Intermediate Hamiltonians for a Coulomb potential with a Gaussian core

In the continuum in three dimensions, H = −½∇² + V(r) in atomic units, with V(r) = −1/r + 0.5e^(−r²). Bound the lowest level E with ℓ = 0 and with ℓ = 1, by splitting off a solvable Coulomb Hamiltonian H₀ and projecting the rest on N functions. Errors, in brackets, are relative to the binding energy.

Bounds are rounded outwards (lower ones down, upper ones up), and the Sturmians' κ and Z in the safe direction. Errors come from the printed numbers.

Write H = H₀ + W with W > 0. By Cauchy–Schwarz, W ≥ Σ|i⟩(B⁻¹)ᵢⱼ⟨j| for any N functions, where Bᵢⱼ = ⟨i|1/W|j⟩. Bazley takes H₀'s lowest eigenstates, so the levels are bounded below by those of an N×N matrix, but capped at the first level of H₀ that is left out. Ritz's upper bound uses ⟨i|W|j⟩ in place of B⁻¹. Integrals and eigenvalues are enclosed in interval arithmetic, and errors are measured from the middle of a validated node count's interval. The tables give that matrix's lowest eigenvalue, the cap, and the resulting bounds.

For ℓ = 0, −0.38419705 < E < −0.38419704, and the next level is between −0.1116 and −0.1115. The base potential −1.05/r leaves W = 0.05/r + 0.5e^(−r²). H₀'s levels begin −0.55125, −441/3200 and −49/800, and its first two reduced radial functions are r e^(−21r/20) and (1 − 21r/40)r e^(−21r/40). In the first, ⟨1/W⟩ ≈ 16.76239, whose inverse 0.0596574 replaces ⟨W⟩ ≈ 0.199238. For N = 2, with normalized functions, B ≈ [[16.76239, −12.96270], [−12.96270, 113.5919]] and B⁻¹ ≈ [[0.0654316, 0.00746682], [0.00746682, 0.00965553]].
N | matrix's lowest | cap | lower | Ritz | lower, next level
1 | −0.4916 | −441/3200 | −0.492 (28%) | −0.352 (8.4%) | −0.138 (24%)
2 | −0.4860 | −49/800 | −0.486 (26%) | −0.364 (5.3%) | −0.129 (16%)
3 | −0.4843 | −441/12800 | −0.485 (26%) | −0.366 (4.7%) | −0.128 (15%)
4 | −0.4836 | −0.02205 | −0.484 (26%) | −0.367 (4.5%) | −0.128 (15%)
6 | −0.48304 | −9/800 | −0.484 (26%) | −0.367 (4.5%) | −0.127 (14%)

The deeper base −6.4/r, tuned for N = 6, has the levels −20.48, −5.12 and −512/225. In its lowest state, ⟨1/W⟩ ≈ 0.0423720, whose inverse 23.6005 replaces ⟨W⟩ ≈ 35.0264. For N = 2, with normalized functions, B ≈ [[0.0423720, −0.0154984], [−0.0154984, 0.168811]] and B⁻¹ ≈ [[24.4206, 2.24203], [2.24203, 6.12962]].
N | matrix's lowest | cap | lower | Ritz | lower, next level
1 | 3.121 | −5.12 | −5.12 (1230%) | 14.6 (3900%) | −5.12 (4490%)
2 | −0.2034 | −512/225 | −2.28 (493%) | 0.091 (124%) | −2.28 (1940%)
3 | −0.4109 | −1.28 | −1.280 (233%) | −0.338 (12%) | −1.28 (1050%)
4 | −0.4191 | −0.8192 | −0.820 (113%) | −0.366 (4.7%) | −0.820 (635%)
6 | −0.4191 | −512/1225 | −0.420 (9.3%) | −0.366 (4.7%) | −0.418 (275%)
The cap sets the lower bound on E at N = 1, 2, 3 and 4.

Bound Coulomb states are not complete, but the Sturmians Sₙ, which are r e^(−κr) times Laguerre polynomials orthonormal in the weight 1/r, are. With a base −Z/r, they make H₀ + ½κ² diagonal, with entries κ(n + 1) − Z for n = 0, 1, …. Projecting W on Sₙ/r then proves E ≥ −½κ² if that diagonal plus B⁻¹ is positive, and no omitted entry is negative. Any Z ≥ 1 keeps W positive, and Z is taken about as large as the omitted entries allow. The Ritz column uses its own κ, at which −½κ² is its result. For N = 1, κ = 0.8787 and Z = 1.75 give the entries −0.8713 and 0.0074, and B⁻¹ ≈ 0.871326 lifts the first to 0.000026. For N = 2, κ = 0.87729 and Z = 2.6 give the entries −1.72271, −0.84542 and 0.03187. Then B ≈ [[0.57988386, −0.018505894], [−0.018505894, 0.60684940]], and the sum [[0.00345313, 0.0526394], [0.0526394, 0.804041]] has determinant 5.6×10⁻⁶.
N | κ | Z | lower | Sturmian Ritz | time
1 | 0.8787 | 1.75 | −0.3861 (0.50%) | −0.3807 (0.91%) | 0.1 s
2 | 0.87729 | 2.6 | −0.38482 (0.16%) | −0.38360 (0.16%) | 0.4 s
3 | 0.87682 | 3.5 | −0.38441 (0.055%) | −0.38361 (0.15%) | 0.7 s
4 | 0.87666 | 4.3 | −0.384267 (0.018%) | −0.38382 (0.098%) | 1 s
6 | 0.8765871 | 6.1 | −0.3842025 (0.0014%) | −0.384148 (0.013%) | 1.6 s
From below, one Sturmian beats the best result with six bound states.

For ℓ = 1, −0.12201184 < E < −0.12201183, and the next level is between −0.05457 and −0.05456. With the base −1.05/r, H₀'s levels begin −441/3200, −49/800 and −441/12800, and its first two reduced radial functions are r²e^(−21r/40) and (1 − 7r/40)r²e^(−7r/20). In the first, ⟨1/W⟩ ≈ 93.8184, whose inverse 0.0106589 replaces ⟨W⟩ ≈ 0.0172412. For N = 2, with normalized functions, B ≈ [[93.8184, −34.4901], [−34.4901, 237.660]] and B⁻¹ ≈ [[0.0112596, 0.00163404], [0.00163404, 0.00444483]].
N | matrix's lowest | cap | lower | Ritz | lower, next level
1 | −0.12715 | −49/800 | −0.1272 (4.3%) | −0.1205 (1.2%) | −0.0613 (12%)
2 | −0.12659 | −441/12800 | −0.1266 (3.8%) | −0.12103 (0.80%) | −0.0568 (4.1%)
3 | −0.12641 | −0.02205 | −0.1265 (3.7%) | −0.12114 (0.71%) | −0.0565 (3.5%)
4 | −0.12633 | −49/3200 | −0.1264 (3.6%) | −0.12119 (0.67%) | −0.0565 (3.5%)
6 | −0.12626 | −441/51200 | −0.1263 (3.5%) | −0.12122 (0.65%) | −0.0564 (3.4%)

The deeper base −3.9/r, tuned for N = 6, has the levels −1.90125, −0.845 and −0.4753125. In its lowest state, ⟨1/W⟩ ≈ 0.428084, whose inverse 2.33599 replaces ⟨W⟩ ≈ 2.97547. For N = 2, with normalized functions, B ≈ [[0.4280838, −0.1603268], [−0.1603268, 1.103056]] and B⁻¹ ≈ [[2.47047, 0.359078], [0.359078, 0.958763]].
N | matrix's lowest | cap | lower | Ritz | lower, next level
1 | 0.4347 | −0.845 | −0.845 (593%) | 1.08 (985%) | −0.845 (1450%)
2 | −0.0837 | −0.4753125 | −0.476 (290%) | −0.061 (50%) | −0.476 (772%)
3 | −0.12066 | −0.3042 | −0.305 (150%) | −0.1192 (2.3%) | −0.305 (459%)
4 | −0.1221055 | −0.21125 | −0.212 (74%) | −0.12188 (0.11%) | −0.212 (289%)
6 | −0.122113 | −0.118828 | −0.12212 (0.089%) | −0.12190 (0.092%) | −0.1189 (118%)
The cap sets the lower bound on E at N = 1, 2, 3 and 4.

With Sturmians, the entries are κ(n + 2) − Z. For N = 1, κ = 0.49451 and Z = 1.48 give the entries −0.49098 and 0.00353, and B⁻¹ ≈ 0.490996 lifts the first to 0.000016. For N = 2, κ = 0.49414 and Z = 1.97 give the entries −0.98172, −0.48758 and 0.00656. Then B ≈ [[1.0183219, −0.017011577], [−0.017011577, 1.0073487]], and the sum [[0.0005649, 0.01659], [0.01659, 0.5054]] has determinant 0.000010.
N | κ | Z | lower | Sturmian Ritz | time
1 | 0.49451 | 1.48 | −0.12228 (0.22%) | −0.12170 (0.26%) | 0.2 s
2 | 0.49414 | 1.97 | −0.122088 (0.062%) | −0.12185 (0.13%) | 0.4 s
3 | 0.494046 | 2.4 | −0.122041 (0.024%) | −0.121934 (0.064%) | 0.6 s
4 | 0.494011 | 2.9 | −0.122024 (0.010%) | −0.121977 (0.029%) | 0.9 s
6 | 0.4939948 | 3.9 | −0.1220155 (0.0030%) | −0.1220056 (0.0051%) | 1.6 s
From below, two Sturmians beat the best result with six bound states.